Ground state of a quantum graph with one independent loop and seven Dirichlet ends

The wires are AB, BC, BD, BE, DF, DG, EH, HI, HJ, IK, IL, IM, KM, CO, CO, EO, GO, GO, KO, MO of length 1. On each, the Hamiltonian is −d²/dx². At an end marked O, ψ = 0. At the vertices A to M, ψ is continuous and its outgoing slopes add up to zero. Bound the lowest level λ₁.

Bounds are rounded outwards (lower ones down, upper ones up), and the tabulated energies are rounded up. Gaps come from the printed bounds.

The total length is 20, and cutting AB, DF, HJ or IL would isolate a part from O, so rearrangement onto an interval with one free end gives λ₁ ≥ π²/1600 ≥ 0.00616.

The torsion function w solves −w″ = 1. Its vertex values, named after the vertices, obey Σ(own − neighbour's)/ℓ = Σℓ/2, summed over a vertex's wires, of lengths ℓ:

2A − 2B = 1
−A + 4B − C − D − E = 2
−2B + 6C = 3
−2B + 6D − 2F − 2G = 3
−2B + 6E − 2H = 3
−2D + 2F = 1
−2D + 6G = 3
−2E + 6H − 2I − 2J = 3
−H + 4I − K − L − M = 2
−2H + 2J = 1
−2I + 6K − 2M = 3
−2I + 2L = 1
−2I − 2K + 6M = 3

So (A, B, C, D, E, F, G, H, I, J, K, L, M) = (373, 330, 153, 327, 295, 370, 152, 426, 385, 469, 257, 428, 257)/86.

wire | ℓ | w, with x from the first end | maximum | ∫w | ∫w²
AB | 1 | 373/86 − x²/2 | 4.337 at A | 4.17054 | 17.416
BC | 1 | 165/43 − 67x/43 − x²/2 | 165/43 at B | 2.89147 | 8.715
BD | 1 | 165/43 + 20x/43 − x²/2 | 3.945 at x = 20/43 | 3.90310 | 15.236
BE | 1 | 165/43 + 4x/43 − x²/2 | 3.842 at x = 4/43 | 3.71705 | 13.832
DF | 1 | 327/86 + x − x²/2 | 185/43 at F | 4.13566 | 17.126
DG | 1 | 327/86 − 66x/43 − x²/2 | 3.802 at D | 2.86822 | 8.573
EH | 1 | 295/86 + 87x/43 − x²/2 | 213/43 at H | 4.27519 | 18.472
HI | 1 | 213/43 + x/43 − x²/2 | 4.954 at x = 1/43 | 4.79845 | 23.045
HJ | 1 | 213/43 + x − x²/2 | 5.453 at J | 5.28682 | 27.973
IK | 1 | 385/86 − 85x/86 − x²/2 | 4.477 at I | 3.81589 | 14.747
IL | 1 | 385/86 + x − x²/2 | 214/43 at L | 4.81008 | 23.159
IM | 1 | 385/86 − 85x/86 − x²/2 | 4.477 at I | 3.81589 | 14.747
KM | 1 | 257/86 + x/2 − x²/2 | 3.113 at x = 1/2 | 3.07171 | 9.437
CO | 1 | 153/86 − 55x/43 − x²/2 | 1.779 at C | 0.97287 | 1.212
CO | 1 | 153/86 − 55x/43 − x²/2 | 1.779 at C | 0.97287 | 1.212
EO | 1 | 295/86 − 126x/43 − x²/2 | 3.430 at E | 1.79845 | 4.216
GO | 1 | 76/43 − 109x/86 − x²/2 | 76/43 at G | 0.96705 | 1.197
GO | 1 | 76/43 − 109x/86 − x²/2 | 76/43 at G | 0.96705 | 1.197
KO | 1 | 257/86 − 107x/43 − x²/2 | 2.988 at K | 1.57752 | 3.234
MO | 1 | 257/86 − 107x/43 − x²/2 | 2.988 at M | 1.57752 | 3.234

For a positive function, the least value of −w″/w is a lower bound (Barta), so λ₁ ≥ 1/max w ≥ 0.1833. As a trial state, w gives λ₁ ≤ ∫w/∫w² ≈ 60.393/227.98, at most 0.2650.

A bound on λ₂ comes from the trace of the Green function. Between vertices it is the inverse R of the conductance matrix, and 688R has the lower triangle

A: 1108
B: 420 420
C: 140 140 276
D: 252 252 84 564
E: 180 180 60 108 372
F: 252 252 84 564 108 1252
G: 84 84 28 188 36 188 292
H: 120 120 40 72 248 72 24 624
I: 60 60 20 36 124 36 12 312 500
J: 120 120 40 72 248 72 24 624 312 1312
K: 30 30 10 18 62 18 6 156 250 156 383
L: 60 60 20 36 124 36 12 312 500 312 250 1188
M: 30 30 10 18 62 18 6 156 250 156 211 250 383

Setting ψ = 0 at all vertices lowers no level, and reduces Σ1/λₙ by T = Σℓ(Rᵤᵤ + Rᵤᵥ + Rᵥᵥ)/3 = (1948 + 836 + 1236 + 972 + 2380 + 1044 + 1244 + 1436 + 2560 + 1133 + 2188 + 1133 + 977 + 276 + 276 + 372 + 292 + 292 + 383 + 383)/2064 = 21361/2064. It leaves the lowest levels π² and π². So 1/λ₁ ≤ T + 1/π², or λ₁ ≥ 0.09568, and 1/λ₂ ≤ T + 2/π² − 1/0.2650, or λ₂ ≥ 0.147. That fails to clear 0.2650.

Grounding one more vertex (ψ = 0 there) gives a lowest level of at most λ₂. The new torsion function peaks at 4.984 for A, 31/7 for B, 239/46 for C, 4.968 for D, 23/6 for E, 5.206 for F, 5.308 for G, 97/26 for H, 3.980 for I, 4.003 for J, 4.236 for K, 137/33 for L and 4.236 for M. With H grounded it has A = 44/13, B = 75/26, C = 19/13, D = 42/13, E = 19/13, F = 97/26, G = 41/26, I = 2, J = 1/2, K = 7/4, L = 5/2, M = 7/4 and peaks at F, so Barta gives λ₂ ≥ 0.268.

The energy of w is 60.393/227.98 ≈ 0.2649, and its variance is 20/227.98 − 0.2649² ≈ 0.01755. Temple's bound is 0.2649 − 0.01755/(0.268 − 0.2649), which leaves nothing. Each further step solves −v″ = w and replaces w by v. The table gives its energy and variance, and Temple's bound both with λ₂ ≥ 0.268 and with λ₂ ≥ 0.403, which an exact count of levels proves.

step | upper | variance | lower, with 0.268 | with 0.403 | smaller gap/upper | time so far
1 | 0.2650 | 0.01755 | no bound | 0.1378 | 48% | <1 ms
2 | 0.25735 | 0.000387 | 0.2210 | 0.2546 | 1.1% | 4 ms
3 | 0.256316 | 9.52×10⁻⁵ | 0.24816 | 0.25566 | 0.26% | 7 ms
4 | 0.25595 | 3.6×10⁻⁵ | 0.25296 | 0.25570 | 0.098% | 9 ms